Limits on short-range order in an alloy on the simple cubic lattice

The infinite simple cubic lattice consists of the integer points (x, y, z), with metric R² = x² + y² + z². A fraction θ of the sites hold solute atoms (n = 1), and the rest host atoms (n = 0). Each symmetry class of pairs has a mean P = ⟨nᵢnⱼ⟩ and a Warren–Cowley parameter α = (P − θ²)/(θ − θ²).

class | R² | example | pairs per site
1 | 1 | (0,0,0) to (1,0,0) | 3
3 | 3 | (0,0,0) to (1,1,1) | 4
5 | 5 | (0,0,0) to (2,1,0) | 12

Bound α₅ from both sides, over all arrangements with (θ, α₁, α₃) = (1/2, −1, −1), (1/2, −1, −1), (1/5, −0.25, 0.1), (1/5, −0.2, 0.35), (1/3, 0.4, 0.8), (1/2, −0.35, −0.8), (1/6, 0.15, −0.2), (2/5, −0.3, −0.6) or (1/4, −0.25, −0.25).

An inequality that holds in every state of a small cluster can be averaged over all the cluster's symmetry images. That makes it a linear constraint on the moments (θ, P₁, P₃, P₅) in any configuration, periodic or not. Below, a, b, c, … are the values on a cluster's sites, in order, and brackets give the classes of their pairs. Coexisting domains of periodic structures attain any weighted mean of their moments.

For (1/2, −1, −1), P = (1 + α)/4.
Trivially P₁ ≥ 0, so α₁ ≥ −1. Let I be solute atoms only where x + y + z ≡ 0 mod 2 (2-site cell, rock-salt order), with moments (1/2, 0, 0, 0). Pure I attains it.
On the pair a (0,0,0), b (1,0,0) [in class 1], L₁ = ⟨b(1−a)⟩ = θ − P₁ ≥ 0.
P₁ = θ − L₁ ≤ 1/2, so α₁ ≤ 1. Let II be the pure host, with moments (0, 0, 0, 0). Let III be the pure solute, with moments (1, 1, 1, 1). The mixture (1/2) II + (1/2) III attains it.

Now fix α₁ = −1, so that P₁ = 0.
Trivially P₃ ≥ 0, so α₃ ≥ −1. Pure I attains it.
On the tetrahedron a (0,0,0), b (1,0,0), c (0,1,0), d (1,1,1) [ab, ac in class 1; bc, bd, cd in a further class 2, with R² = 2; ad in 3], the integer N = 3a+2b+2c−d has ⟨N⟩ = 6θ and ⟨N²⟩ = 18θ + 24P₁ − 6P₃, so (N−2)(N−3) ≥ 0 gives L₂ = 1 − 2θ + 4P₁ − P₃ ≥ 0.
P₃ = 1 − 2θ + 4P₁ − L₂ ≤ 0, so α₃ ≤ −1. Pure I attains it.

Now fix α₃ = −1, so that P₁ = 0 and P₃ = 0.
Trivially P₅ ≥ 0, so α₅ ≥ −1. Pure I attains it.
On the tetrahedron a (−1,0,0), b (0,0,0), c (1,1,0), d (0,1,1) [ab in 1; bc, bd, cd in 2; ad in 3; ac in 5], N = 3a+2b−c+2d has ⟨N⟩ = 6θ and ⟨N²⟩ = 18θ + 12P₁ + 12P₃ − 6P₅, so (N−2)(N−3) ≥ 0 gives L₃ = 1 − 2θ + 2P₁ + 2P₃ − P₅ ≥ 0.
P₅ = 1 − 2θ + 2P₁ + 2P₃ − L₃ ≤ 0, so α₅ ≤ −1. Pure I attains it. That forces α₅ = −1.

For (1/2, −1, −1), P = (1 + α)/4, so P₁ = 0 and P₃ = 0.
Trivially P₅ ≥ 0, so α₅ ≥ −1. Pure I attains it.
P₅ = 1 − 2θ + 2P₁ + 2P₃ − L₃ ≤ 0, so α₅ ≤ −1. Pure I attains it. That forces α₅ = −1.

For (1/5, −0.25, 0.1), P = (1 + 4α)/25, so P₁ = 0 and P₃ = 7/125.
Trivially P₅ ≥ 0, so α₅ ≥ −1/4. Let IV be solute atoms only at (0,0,0), with periods (1,1,1), (1,−1,1), (−1,1,1) (4-site cell, space group Im-3m), with moments (1/4, 0, 1/4, 0). The mixture (61/125) II + (28/125) IV + (36/125) I attains it.
On a (0,0,−1), b (0,−1,0), c (−1,0,0), d (0,0,0), e (1,1,0), f (1,0,1), g (0,1,1), k (1,1,1), add these lines, whose means follow the arrows:
  d + e + f + g → 4θ
  2(ad + bd + cd) + ek + fk + gk → 9P₁
  −(ae + bf + cg + dk) → −4P₃
  −(af + ag + be + bg + ce + cf) → −6P₅
  ab + ac + bc + ef + eg + fg − 2(de + df + dg) → 0, in class 2
Over 2⁸ states the least sum is 0, so L₄ = 4θ + 9P₁ − 4P₃ − 6P₅ ≥ 0.
P₅ = (4θ + 9P₁ − 4P₃ − L₄)/6 ≤ 12/125, so α₅ ≤ 7/20. Let V be solute atoms only where x + y − z ≡ 0 mod 3 (3-site cell, space group P-3m1), with moments (1/3, 0, 1/12, 1/6). The mixture (49/125) II + (4/125) IV + (72/125) V attains it. These bounds on α₅ span 48% of a lone pair's range, −1/4 to 1.

For (1/5, −0.2, 0.35), P = (1 + 4α)/25, so P₁ = 1/125 and P₃ = 12/125.
Trivially P₅ ≥ 0, so α₅ ≥ −1/4. Let VI be solute atoms only at (0,0,0), (3,0,0), (0,3,0), (1,1,1), (2,1,1), (1,2,1), (1,1,2), (0,0,3), with periods (2,2,2), (2,−2,2), (−2,2,2) (32-site cell, space group Im-3m), with moments (1/4, 1/8, 1/16, 0). The mixture (48/125) II + (46/125) IV + (8/125) VI + (23/125) I attains it.
On a (0,0,−1), b (1,0,−1), c (0,−1,0), d (1,−1,0), e (−1,0,0), f (0,0,0), g (1,0,0), k (2,0,0), l (0,1,0), m (1,1,0), o (0,0,1), p (1,0,1), add:
  2(a + b + c + d + e + f + g + k + l + m + o + p) → 24θ
  5(af + bg + cf + dg + ef + fl + fo + gk + gm + gp) − 4fg → 46P₁
  −3(ad + am + bc + bl + cp + do + lp + mo) → −24P₃
  −3(ak + ap + be + bo + ck + cm + de + dl + em + ep + kl + ko) → −36P₅
  2(ac + ae + al + bd + bk + bm + ce + co + dk + dp + el + eo + km + kp + lo + mp) − 4(ag + bf + cg + df + fm + fp + gl + go) → 0, in class 2
  2(ao + bp + cl + dm) − 4(eg + fk) → 0, in a further class 4, with R² = 4
Over 2¹² states the least sum is 0, so L₅ = 12θ + 23P₁ − 12P₃ − 18P₅ ≥ 0.
P₅ = (12θ + 23P₁ − 12P₃ − L₅)/18 ≤ 179/2250, so α₅ ≤ 89/360. Let VII be solute atoms only where 4x + 5y − 2z ≡ 0, 1, 3, 4, 7 mod 10 (10-site cell, space group P2/m), with moments (1/2, 2/15, 3/10, 17/60). The mixture (287/750) II + (71/375) IV + (46/125) V + (3/50) VII only reaches 23/96. These bounds on α₅ span 40% of a lone pair's range, −1/4 to 1.

For (1/3, 0.4, 0.8), P = (1 + 2α)/9, so P₁ = 1/5 and P₃ = 13/45.
On a (2,0,0), b (0,1,0), c (1,1,0), d (0,0,1), e (1,0,1) [bc, de in 1; ac, ae, bd, ce in 2; be, cd in 3; ab, ad in 5], N = a+b−c+d−e has ⟨N⟩ = θ and ⟨N²⟩ = 5θ − 4P₁ − 4P₃ + 4P₅, so N(N−1) ≥ 0 gives L₆ = θ − P₁ − P₃ + P₅ ≥ 0.
P₅ = P₁ + P₃ + L₆ − θ ≥ 7/45, so α₅ ≥ 1/5. Let VIII be solute atoms only where y − z ≡ 0, 1, 2 mod 6 (6-site cell, space group Pmmm), with moments (1/2, 7/18, 1/3, 2/9). The mixture (2/9) II + (56/135) IV + (4/15) VIII + (13/135) III attains it.
On a cluster of 12 sites, optimized weights (not listed), checked on all 2¹² states, give L₇ = 7θ + 9P₁ − 7P₃ − 9P₅ ≥ 0.
P₅ = (7θ + 9P₁ − 7P₃ − L₇)/9 ≤ 19/81, so α₅ ≤ 5/9. Let IX be solute atoms only where 12x + 4y + 3z ≡ 0, 1, 3, 5, 6, 8, 10, 11, 14, 16, 19, 21 mod 24 (24-site cell, space group Fmmm), with moments (1/2, 11/72, 3/8, 1/4). The mixture (62/135) II + (16/405) IV + (16/45) IX + (59/405) III attains it. These bounds on α₅ span 24% of a lone pair's range, −1/2 to 1. They rule out α₅ = 0.

For (1/2, −0.35, −0.8), P = (1 + α)/4, so P₁ = 13/80 and P₃ = 1/20.
On a cluster of 12 sites, optimized weights (not listed), checked on all 2¹² states, give L₈ = 7 − 14θ − 18P₁ + 14P₃ + 18P₅ ≥ 0.
P₅ = (14θ + 18P₁ + L₈ − 7 − 14P₃)/18 ≥ 89/720, so α₅ ≥ −91/180. Let X be solute atoms only where 5y + 3z ≡ 0, 1, 2, 5, 6, 11, 12 mod 15 (15-site cell, space group Pmmm), with moments (7/15, 14/45, 1/15, 7/30). Let XI be solute atoms only where 3y − z ≡ 0, 1, 2, 3, 4 mod 10 (10-site cell, space group P2/m), with moments (1/2, 11/30, 1/5, 13/60). Let XII be host atoms only where 5y + 3z ≡ 0, 1, 2, 5, 6, 11, 12 mod 15 (15-site cell, space group Pmmm), with moments (8/15, 17/45, 2/15, 3/10). The mixture (51/232) X + (123/232) I + (7/232) XI + (51/232) XII only reaches −1757/3480.
On the sites of L₆, N = b+c+d+e−a has ⟨N⟩ = 3θ and ⟨N²⟩ = 5θ + 4P₁ + 4P₃ − 4P₅, so (N−1)(N−2) ≥ 0 gives L₉ = 1 − 2θ + 2P₁ + 2P₃ − 2P₅ ≥ 0.
P₅ = (1 − 2θ + 2P₁ + 2P₃ − L₉)/2 ≤ 17/80, so α₅ ≤ −3/20. Let XIII be solute atoms only where 2x + 3y − 2z ≡ 0, 1, 2 mod 6 (6-site cell, space group Cmmm), with moments (1/2, 1/9, 1/6, 5/18). Let XIV be solute atoms only where z ≡ 0 mod 2 (2-site cell, space group P4/mmm), with moments (1/2, 1/3, 0, 1/3). The mixture (5/16) I + (3/10) XIII + (31/80) XIV attains it. These bounds on α₅ span 18% of a lone pair's range, −1 to 1. They rule out α₅ = 0.

For (1/6, 0.15, −0.2), P = (1 + 5α)/36, so P₁ = 7/144 and P₃ = 0.
Trivially P₅ ≥ 0, so α₅ ≥ −1/5. Let XV be solute atoms only at (0,0,0), with periods (1,0,0), (0,2,2), (0,2,−2) (8-site cell, space group P4/mmm), with moments (1/8, 1/24, 0, 0). Let XVI be solute atoms only at (0,0,0), (1,0,0), (3,0,0), (0,1,0), (0,3,0), (0,0,1), (0,0,3), with periods (2,2,2), (2,−2,2), (−2,2,2) (32-site cell, space group Im-3m), with moments (7/32, 1/16, 0, 0). The mixture (1/6) II + (1/6) XV + (2/3) XVI attains it.
On a (0,0,0), b (1,0,0), c (0,1,0), d (2,1,0), e (1,2,0), f (0,0,1), g (2,0,1), k (2,1,1), l (0,2,1), m (1,2,1), o (1,0,2), p (0,1,2), r (1,1,2), add:
  12a + 2(b + c + f + k + m + r) → 24θ
  2(ab + ac + af + dk + em + gk + lm + or + pr) → 18P₁
  2(bk + cm + dm + ek + fr + gr + ko + lr + mp) → 18P₃
  −2(bm + br + ck + cr + dr + er + fk + fm + gm + kl + kp + mo) − 5(ad + ae + ag + al + ao + ap) → −54P₅
  2(de + go + lp) − 2(km + kr + mr) → 0, in class 2
  3(dl + do + eg + ep + gp + lo) − 2(ak + am + ar + bl + bp + cg + co + df + ef) → 0, in a further class 6, with R² = 6
Over 2¹³ states the least sum is 0, so L₁₀ = 4θ + 3P₁ + 3P₃ − 9P₅ ≥ 0.
P₅ = (4θ + 3P₁ + 3P₃ − L₁₀)/9 ≤ 13/144, so α₅ ≤ 9/20. Let XVII be solute atoms only at (0,0,0), (1,1,0), with periods (2,0,0), (1,2,0), (1,0,2) (8-site cell, space group Fmmm), with moments (1/4, 1/24, 0, 1/8). The mixture (5/12) II + (1/2) XVII + (1/12) XIV attains it. These bounds on α₅ span 54% of a lone pair's range, −1/5 to 1.

For (2/5, −0.3, −0.6), P = (4 + 6α)/25, so P₁ = 11/125 and P₃ = 2/125.
On a (0,0,−1), b (0,−1,0), c (0,0,0), d (1,0,0), e (2,0,0), f (0,1,0), g (1,1,0), k (1,0,1) [ac, bc, cd, cf, de, dg, dk, fg in 1; ab, ad, af, bd, cg, ck, df, eg, ek, gk in 2; ag, bk, fk in 3; bf, ce in 4; ae, ak, be, bg, ef in 5], N = a+b−c−d+e+f+g+k has ⟨N⟩ = 4θ and ⟨N²⟩ = 8θ − 8P₁ + 6P₃ + 10P₅, so (N−1)(N−2) ≥ 0 gives L₁₁ = 1 − 2θ − 4P₁ + 3P₃ + 5P₅ ≥ 0.
P₅ = (2θ + 4P₁ + L₁₁ − 1 − 3P₃)/5 ≥ 13/625, so α₅ ≥ −29/50. Let XVIII be solute atoms only where z ≡ 0 mod 3 (3-site cell, space group P4/mmm), with moments (1/3, 2/9, 0, 1/9). Let XIX be solute atoms only where 3y + 2z ≡ 0, 1, 3, 10 mod 12 (12-site cell, space group Cmmm), with moments (1/3, 2/9, 1/12, 5/72). The mixture (136/625) VI + (153/625) XVIII + (18/625) XIX + (318/625) I only reaches −109/200.
On a cluster of 14 sites, optimized weights (not listed), checked on all 2¹⁴ states, give L₁₂ = 22 − 44θ + 75P₁ + 88P₃ − 75P₅ ≥ 0.
P₅ = (22 − 44θ + 75P₁ + 88P₃ − L₁₂)/75 ≤ 517/3125, so α₅ ≤ 17/750. Let XX be solute atoms only where 2x + 2y + z ≡ 0 mod 4 (4-site cell, space group I4/mmm), with moments (1/4, 0, 0, 1/12). The mixture (34/125) XX + (24/125) V + (34/125) I + (33/125) XIV only reaches −13/180. These bounds on α₅ span 36% of a lone pair's range, −2/3 to 1.

For (1/4, −0.25, −0.25), P = (1 + 3α)/16, so P₁ = 1/64 and P₃ = 1/64.
Trivially P₅ ≥ 0, so α₅ ≥ −1/3. The mixture (27/64) II + (1/32) IV + (1/8) VI + (27/64) I attains it.
On a (−1,0,0), b (0,0,0), c (1,0,0), d (2,0,0), e (−1,1,0), f (0,1,0), g (1,1,0), k (2,1,0), l (−1,0,1), m (0,0,1), o (1,0,1), p (2,0,1), r (−1,1,1), s (0,1,1), t (1,1,1), u (2,1,1), add:
  b + c + f + g + m + o + s + t → 8θ
  4(ab + cd + ef + gk + lm + op + rs + tu) + 2(bc + bf + bm + cg + co + fg + fs + gt + mo + ms + ot + st) → 56P₁
  4(as + br + cu + dt + em + fl + gp + ko) + 2(bt + cs + fo + gm) → 40P₃
  −3(ag + ao + bk + bp + ce + cl + df + dm + et + fu + gr + ks + lt + mu + or + ps) → −48P₅
  5(bs + ct + fm + go) + 3(ar + du + el + kp) − 4(bg + bo + cf + cm + ft + gs + mt + os) → 0, in class 2
Over 2¹⁶ states the least sum is −2, so L₁₃ = 1 + 4θ + 28P₁ + 20P₃ − 24P₅ ≥ 0.
P₅ = (1 + 4θ + 28P₁ + 20P₃ − L₁₃)/24 ≤ 11/96, so α₅ ≤ 5/18. The mixture (1/16) II + (3/8) XX + (3/8) XVII + (3/16) V only reaches 1/4. These bounds on α₅ span 46% of a lone pair's range, −1/3 to 1.

The searches whose results were kept took 8 s.